Young-diagram inequalities for an SU(3) strip with three sites, seven squares and seven pentagons per cell

For each n ∈ ℤ, the sites aₙ, bₙ and cₙ have three states (colours), P swaps two sites, and

H = Σₙ [−4 [P(aₙ, cₙ) + P(aₙ, aₙ₊₁) + P(cₙ, cₙ₊₁)] + P(aₙ, bₙ₊₁) + P(bₙ, cₙ₊₁) + P(bₙ, bₙ₊₁) + P(cₙ, aₙ₊₂)].

Bound the ground-state energy per cell, e, in exact rationals.

Bounds and percentage ranges are rounded outwards (lower ends down, upper ends up). The gap and percentages come from the printed bounds.

Averaged over n, let x = ⟨P(aₙ, cₙ)⟩, y = ⟨P(aₙ, aₙ₊₁) + P(cₙ, cₙ₊₁)⟩/2, z = ⟨P(aₙ, bₙ₊₁) + P(bₙ, cₙ₊₁)⟩/2, u = ⟨P(bₙ, bₙ₊₁)⟩ and v = ⟨P(cₙ, aₙ₊₂)⟩, so that e = −4x − 8y + 2z + u + v. A block here is two groups of sites, with one coupling inside each and one between them. The sum P(A) of all swaps in a group equals Σ(column − row) over the boxes of its Young diagram, which has at most three rows and is written by row lengths. The swaps across are P(A; B) = P(A ∪ B) − P(A) − P(B), and α⊗β → γ gives the diagrams of A, B and A ∪ B. A block's lowest level, averaged over its images under the lattice's symmetries, is a linear inequality on the means, and a linear program combines these.

Single bonds give x ≤ 1, y ≤ 1, z ≥ −1, u ≥ −1 and v ≥ −1, so e ≥ −4 − 8 − 2 − 1 − 1 = −16. Such blocks of three gain nothing in x, y, z, u and v alone.

Blocks of four sites:
- P(a₁, b₁, c₃; b₂) is least for [21]⊗[1] → [211], at −2 − 0 = −2, so 2z + u ≥ −2 (the last optimum had −3).
Then e = −4x − 8y + (2z + u) + v ≥ −4 − 8 − 2 − 1 = −15. An optimal point is x = 1, y = 1, z = −2/3, u = −2/3, v = −1. Such blocks of five or six gain nothing in x, y, z, u and v alone.

Bring in the uncoupled p = ⟨P(cₙ, aₙ₊₁)⟩, which must cancel in the end:
- −2P(c₁, a₂; a₁) + P(c₁, a₂) is least for [11]⊗[1] → [21], at −2(0 + 1) + (−1) = −3, tied with [2]⊗[1] → [3], so −2x − 2y + p ≥ −3.
- −2P(c₁, a₃; a₂) + P(c₁, a₃) is least for [11]⊗[1] → [21], at −2(0 + 1) + (−1) = −3, tied with [2]⊗[1] → [3], so −2y + v − 2p ≥ −3.
Then e = 2(−2x − 2y + p) − 2y + (−2y + v − 2p) + (2z + u) ≥ −6 − 2 − 3 − 2 = −13. An optimal point is x = 1/2, y = 1, z = −1, u = 0, v = −1, p = 0.

Bring in the uncoupled q = ⟨P(aₙ, aₙ₊₂) + P(cₙ, cₙ₊₂)⟩/2 and r = ⟨P(aₙ, cₙ₊₂)⟩, which must cancel in the end:
- −2P(c₁, a₃; a₁) + P(c₁, a₃) is least for [11]⊗[1] → [21], at −2(0 + 1) + (−1) = −3, tied with [2]⊗[1] → [3], so −2x + v − 2q ≥ −3.
- −2P(a₁, c₃; c₁) + P(a₁, c₃) is least for [11]⊗[1] → [21], at −2(0 + 1) + (−1) = −3, tied with [2]⊗[1] → [3], so −2x − 2q + r ≥ −3.
- −2P(a₁, a₃; a₂) + P(a₁, a₃) is least for [11]⊗[1] → [21], at −2(0 + 1) + (−1) = −3, tied with [2]⊗[1] → [3], so −4y + q ≥ −3.
- P(a₁, b₁, b₃, c₃; b₂) is least for [22]⊗[1] → [221], at −2 − 0 = −2, tied with [31]⊗[1] → [311], so z + u ≥ −1.
- 2P(a₁, c₃; b₂) − P(a₁, c₃) is least for [11]⊗[1] → [111], at 2(−3 + 1) − (−1) = −3, tied with [2]⊗[1] → [21], so 4z − r ≥ −3.
Then e = (8/5)(−2x − 2y + p) + (1/5)(−2x + v − 2q) + (1/5)(−2x − 2q + r) + (4/5)(−2y + v − 2p) + (4/5)(−4y + q) + (4/5)(z + u) + (1/5)(2z + u) + (1/5)(4z − r) ≥ −24/5 − 3/5 − 3/5 − 12/5 − 12/5 − 4/5 − 2/5 − 3/5 = −63/5 = −12.6. An optimal point is x = 4/5, y = 4/5, z = −1, u = 0, v = −1, p = 1/5, q = 1/5, r = −1.

All two-group blocks of up to six among nine consecutive sites (ordered a₁, b₁, c₁, a₂, …), with 16 unknowns, give e ≥ −25/2 = −12.5 from 9 inequalities, a separate certificate that is not printed. The uncoupled p, q and r were picked with hindsight, by trying subsets of the means in this program's certificate.

From above, take products of antisymmetrized blocks. A swap is −1 inside one, and between blocks its mean is the chance of equal colours. Periods of 1, 2, 3 and 4 cells were searched.
- Single sites, repeated every two cells: give colour 1 to a₁, c₁, a₂, c₂, colour 2 to b₁ and colour 3 to b₂. Then x = 1, y = 1, z = 0, u = 0 and v = 1, so e ≤ −11.
- Pairs, repeated every two cells: antisymmetrize b₁b₂ in colours {1, 2}; give colour 3 to a₁, c₁, a₂, c₂. Then x = 1, y = 1, z = 0, u = (−1 + 1/2)/2 = −1/4 and v = 1, so e ≤ −45/4 = −11.25.
- Up to three sites: nothing lower was found.

Numerically, weighted clusters of 9 sites certify e ≥ −11.966 (0.8 s for the best cluster tried), and a matrix-product state of bond dimension 32 certifies e ≤ −11.701 (4 s). The gap between the rational bounds −25/2 (from all two-group blocks) and −45/4 is 1.25, about 14% of the best upper bound's depth below the infinite-temperature energy of −8/3. By the numerical bounds, the rational lower bound's own error is 42 to 64% of that gap.

The matrix-product state has x = 0.9867, y = 0.9845, z = −0.2189, u = −0.3844, v = 0.9432, p = 0.9655, q = 0.9633 and r = 0.9896 (uncertified). Its excess over −63/5, which includes its own error, is the sum of each inequality's slack times its multiplier:

inequality | slack | multiplier | product
−2x − 2y + p ≥ −3 | 0.0231 | 8/5 | 0.0370
−2x + v − 2q ≥ −3 | 0.0432 | 1/5 | 0.0086
−2x − 2q + r ≥ −3 | 0.0896 | 1/5 | 0.0179
−2y + v − 2p ≥ −3 | 0.0432 | 4/5 | 0.0346
−4y + q ≥ −3 | 0.0253 | 4/5 | 0.0202
z + u ≥ −1 | 0.3967 | 4/5 | 0.3174
2z + u ≥ −2 | 1.1778 | 1/5 | 0.2356
4z − r ≥ −3 | 1.1348 | 1/5 | 0.2270

These products, from the rounded means, add up to 0.8983.